Beyond T2 with three-electron density matrices: acetyl fluoride (C₂H₃FO) with C2–F at 2.7 Å, (6e, 6o)

The model geometry is Cs, with these bond lengths in Å: C1–C2 1.48; C2–F 1.37; C2–O 1.18; C1–H1, C1–H2 1.09; C1–H3 1.09. Angles: F–C2–C1 110°, O–C2–C1 131°, H3–C1–C2 110°, H1–C1–C2 109°. Dihedrals: H1–C1–C2–F 59°, H3–C1–C2–F 180°, O–C2–C1–H3 0°. From there C2–F is set to 2.7 Å, the pieces moving rigidly. H is the Coulomb Hamiltonian of 6 electrons in the 6 natural orbitals of a ¹A′ CASSCF/def2-SVP solution, with 13 inner orbitals (11 a′, 2 a″) kept full. This finite model is defined by its integrals in double precision, and its lower bounds say nothing about the continuum.

Orbitals (Cs labels; main atomic weights):
1 (a′): σ(C1–C2); C1 2p 40%, C2 2p 27%, C2 2s 26%
2 (a″): π(C2–O); O 2p 66%, C2 2p 32%
3 (a′): σ(C2–F); F 2p 60%, C2 2p 23%
4 (a′): σ*(C2–F); F 2p 39%, C2 2p 33%
5 (a″): π*(C2–O); C2 2p 63%, O 2p 32%
6 (a′): σ*(C1–C2); C1 2p 35%, C2 2p 30%, C2 2s 15%

The determinant Φ with occupations |222000⟩ lies at −251.3180 hartree. E is H's lowest singlet eigenvalue, in millihartree (mEh) from there, and −E will be called the correlation energy. How much of the gap that the two-electron conditions leave do the four three-electron conditions close, and which of them matter?

Energy bounds are rounded outwards (lower ones down, upper ones up). The gaps and percentages that follow come from the printed numbers.

⟨H⟩ is linear in the one- and two-electron density matrices (the moments), so its minimum under conditions that every state obeys is a lower bound, here certified in interval arithmetic. The minimizing moments are called the optimum. With annihilators a, occupations n = a†a and their total N, ⟨B†B⟩ ≥ 0 for any linear combination B of monomials aa (D), a†a† (Q) or a†a (G). For aaa (T1) or a†aa (T2), the three-electron terms cancel in ⟨B†B + BB†⟩ ≥ 0. The moments are spin-invariant, and obey the sum rules ⟨X(N − 6)⟩ = ⟨XS_z⟩ = 0 for X = 1 or a†a.

Full CI (95 ¹A′ functions) gives a state Ψ with the leading weights |222000⟩ 0.711, |220200⟩ 0.248, |202020⟩ 0.023, |200220⟩ 0.0077, |022002⟩ 0.0036, |211110⟩ 0.0014. Ψ proves E ≤ −198.1855 and is numerically exact, so a lower bound's gap to that is its own slack. With two-electron moments alone:
conditions | E ≥ | gap | gap over −E | seconds
DQG | −204.03 | 5.8445 | 2.9% | 0.09
DQG+T1 | −199.273 | 1.0875 | 0.55% | 0.2
DQG+T1+T2 | −198.2668 | 0.0813 | 0.041% | 0.7

T1 and T2 each ask only that a sum of two squares be positive. With three-electron moments as further unknowns, each square can be held positive alone: ⟨B†B⟩ ≥ 0 for B of type aaa (D3) and a†a†a† (Q3), which add up to T1, and a†aa (E3) and a†a†a (F3), which add up to T2. The sum rules, now also with X = a†a†aa, tie the 20 electron triples to the 15 pairs. The unknowns grow from 204 to 1,579, and the new conditions are matrices of these sizes, by spatial symmetry.
operators | a′ | a″
D3, Q3, spin 1/2 | 36 | 34
D3, Q3, spin 3/2 | 8 | 12
E3, F3, spin 1/2 | 112 | 104
E3, F3, spin 3/2 | 44 | 46

Each line below adds some of them to DQG+T1+T2. An eigenvalue is the least value of a condition's mean square over B with coefficients of norm 1, and the last column has those below −10⁻⁵ of the conditions left out, at the optimum found. That optimum is uncertified. Its three-electron moments do not enter ⟨H⟩ and need not be unique, so one violated inequality can sometimes be mended at no cost, even where the whole condition cannot.
added | E ≥ | gap over −E | share of the DQG+T1+T2 gap closed | seconds | eigenvalues
D3 and Q3 | −198.2631 | 0.039% | 4.6% | 4.5 | E3 −0.0020, F3 −0.0021
E3 | −198.2004 | 0.0075% | 82% | 5.2 | Q3 −0.00027, F3 −0.00036
F3 | −198.2030 | 0.0088% | 78% | 5.0 | D3 −0.00052, E3 −0.00055
E3 and F3 | −198.1873 | 0.00091% | 98% | 11 | –
all four | −198.1871 | 0.00081% | 98% | 12 | –

With D3 and Q3, the optimum violates F3, for example on orbitals 2 [π(C2–O)], 3 [σ(C2–F)] and 6 [σ*(C1–C2)]. Take B₁ = a†₃↑a†₆↑a₆↓ and B₂ = a†₂↑a†₃↑a₂↓.
rounded mean of | Ψ | optimum
B₁†B₁ = (1−n₃↑)(1−n₆↑)n₆↓ = n₆↓ − n₃↑n₆↓ − n₆↑n₆↓ + n₃↑n₆↑n₆↓ | 0.00023 | 0.00007
B₂†B₂ = (1−n₂↑)n₂↓(1−n₃↑) | 0.00026 | 0.00000
B₁†B₂ = −(1−n₃↑)a†₂↑a†₆↓a₆↑a₂↓ | −0.00004 | −0.00023
In the last column B₂ has a mean square of about zero, which by Cauchy–Schwarz leaves no room for such a cross term. For B = B₁ + B₂, ⟨B†B⟩ = 0.00007 + 0.00000 − 2×0.00023 = −0.00039, against 0.00041 in Ψ. T2 lets this pass, because the optimum's ⟨BB†⟩ is about 0.0019, which makes up for it. Imposing this 2×2 block alone gains next to nothing.

With E3, the optimum violates F3, for example on orbitals 1 [σ(C1–C2)], 2 [π(C2–O)], 3 [σ(C2–F)], 4 [σ*(C2–F)] and 5 [π*(C2–O)]. Take B₁ = a†₄↑a†₄↓a₁↓, B₂ = a†₃↑a†₃↓a₁↓, B₃ = a†₁↑a†₅↓a₂↓ and B₄ = a†₁↑a†₂↑a₅↑.
rounded mean of | Ψ | optimum
B₁†B₁ = n₁↓(1−n₄↑)(1−n₄↓) = n₁↓ − n₁↓n₄↑ − n₁↓n₄↓ + n₁↓n₄↑n₄↓ | 0.734656 | 0.734683
B₂†B₂ = n₁↓(1−n₃↑)(1−n₃↓) | 0.256148 | 0.256100
B₃†B₃ = (1−n₁↑)n₂↓(1−n₅↓) | 0.006217 | 0.006207
B₄†B₄ = (1−n₁↑)(1−n₂↑)n₅↑ | 0.000284 | 0.000287
B₁†B₂ = n₁↓a†₃↑a†₃↓a₄↓a₄↑ | −0.433456 | −0.433430
B₁†B₃ = a†₁↓a₄↓a₄↑a†₁↑a†₅↓a₂↓ = −a†₁↑a†₁↓a†₅↓a₄↓a₄↑a₂↓ | 0.000012 | 0.000043
B₁†B₄ = a†₁↓a₄↓a₄↑a†₁↑a†₂↑a₅↑ = −a†₁↑a†₁↓a†₂↑a₅↑a₄↓a₄↑ | −0.000467 | −0.000618
B₂†B₃ = a†₁↓a₃↓a₃↑a†₁↑a†₅↓a₂↓ = −a†₁↑a†₁↓a†₅↓a₃↓a₃↑a₂↓ | −0.000172 | −0.000232
B₂†B₄ = a†₁↓a₃↓a₃↑a†₁↑a†₂↑a₅↑ = −a†₁↑a†₁↓a†₂↑a₅↑a₃↓a₃↑ | 0.000306 | 0.000618
B₃†B₄ = (1−n₁↑)a†₂↑a†₂↓a₅↓a₅↑ | −0.001141 | −0.001126
For B = 7B₁ + 12B₂ − 4B₃ − 23B₄, the last column gives ⟨B†B⟩ = 49×0.734683 + 144×0.256100 + 16×0.006207 + 529×0.000287 − 168×0.433430 − 56×0.000043 + 322×0.000618 + 96×0.000232 − 552×0.000618 − 184×0.001126 = −0.016698, against 0.099914 in Ψ. T2 lets this pass, because the optimum's ⟨BB†⟩ is about 477, which makes up for it. Imposing this 4×4 block alone gains next to nothing.

With F3, the optimum violates E3, for example on orbitals 1 [σ(C1–C2)], 2 [π(C2–O)], 3 [σ(C2–F)], 5 [π*(C2–O)] and 6 [σ*(C1–C2)]. Take B₁ = a†₃↓a₁↓a₁↑, B₂ = a†₃↓a₂↓a₂↑, B₃ = a†₃↓a₅↓a₅↑ and B₄ = a†₃↓a₆↓a₆↑.
rounded mean of | Ψ | optimum
B₁†B₁ = n₁↑n₁↓(1−n₃↓) = n₁↑n₁↓ − n₁↑n₁↓n₃↓ | 0.256576 | 0.256559
B₂†B₂ = n₂↑n₂↓(1−n₃↓) | 0.250270 | 0.250253
B₃†B₃ = (1−n₃↓)n₅↑n₅↓ | 0.008015 | 0.008020
B₄†B₄ = (1−n₃↓)n₆↑n₆↓ | 0.001742 | 0.001749
B₁†B₂ = (1−n₃↓)a†₁↑a†₁↓a₂↓a₂↑ | 0.000793 | 0.000810
B₁†B₃ = (1−n₃↓)a†₁↑a†₁↓a₅↓a₅↑ | −0.004340 | −0.004394
B₁†B₄ = (1−n₃↓)a†₁↑a†₁↓a₆↓a₆↑ | −0.018602 | −0.018568
B₂†B₃ = (1−n₃↓)a†₂↑a†₂↓a₅↓a₅↑ | −0.044111 | −0.044050
B₂†B₄ = (1−n₃↓)a†₂↑a†₂↓a₆↓a₆↑ | −0.000482 | −0.000582
B₃†B₄ = (1−n₃↓)a†₅↑a†₅↓a₆↓a₆↑ | 0.000166 | 0.000050
For B = B₁ + 3B₂ + 16B₃ + 12B₄, the last column gives ⟨B†B⟩ = 0.256559 + 9×0.250253 + 256×0.008020 + 144×0.001749 + 6×0.000810 − 32×0.004394 − 24×0.018568 − 96×0.044050 − 72×0.000582 + 384×0.000050 = −0.019072, against 0.025508 in Ψ. T2 lets this pass, because the optimum's ⟨BB†⟩ is about 276, which makes up for it. Imposing this 4×4 block alone gains next to nothing.

The optima can be compared with Ψ. In this selection, n with no arrow counts both spins.
rounded mean of | Ψ | all four | DQG+T1+T2 | DQG
n₁ | 1.985 | 1.985 | 1.985 | 1.981
n₂ | 1.935 | 1.935 | 1.935 | 1.931
n₃ | 1.482 | 1.482 | 1.482 | 1.482
n₄ | 0.519 | 0.519 | 0.519 | 0.518
n₅ | 0.066 | 0.066 | 0.066 | 0.071
n₆ | 0.014 | 0.014 | 0.014 | 0.017
a†₄↑a†₄↓a₃↓a₃↑ | −0.436 | −0.436 | −0.436 | −0.436
a†₅↑a†₅↓a₂↓a₂↑ | −0.173 | −0.173 | −0.173 | −0.175
a†₆↑a†₆↓a₁↓a₁↑ | −0.071 | −0.071 | −0.071 | −0.078

So −198.1871 ≤ E ≤ −198.1855. The three-electron conditions divide the gap by about 0.0813/0.0016 = 51, for 17 times the run time.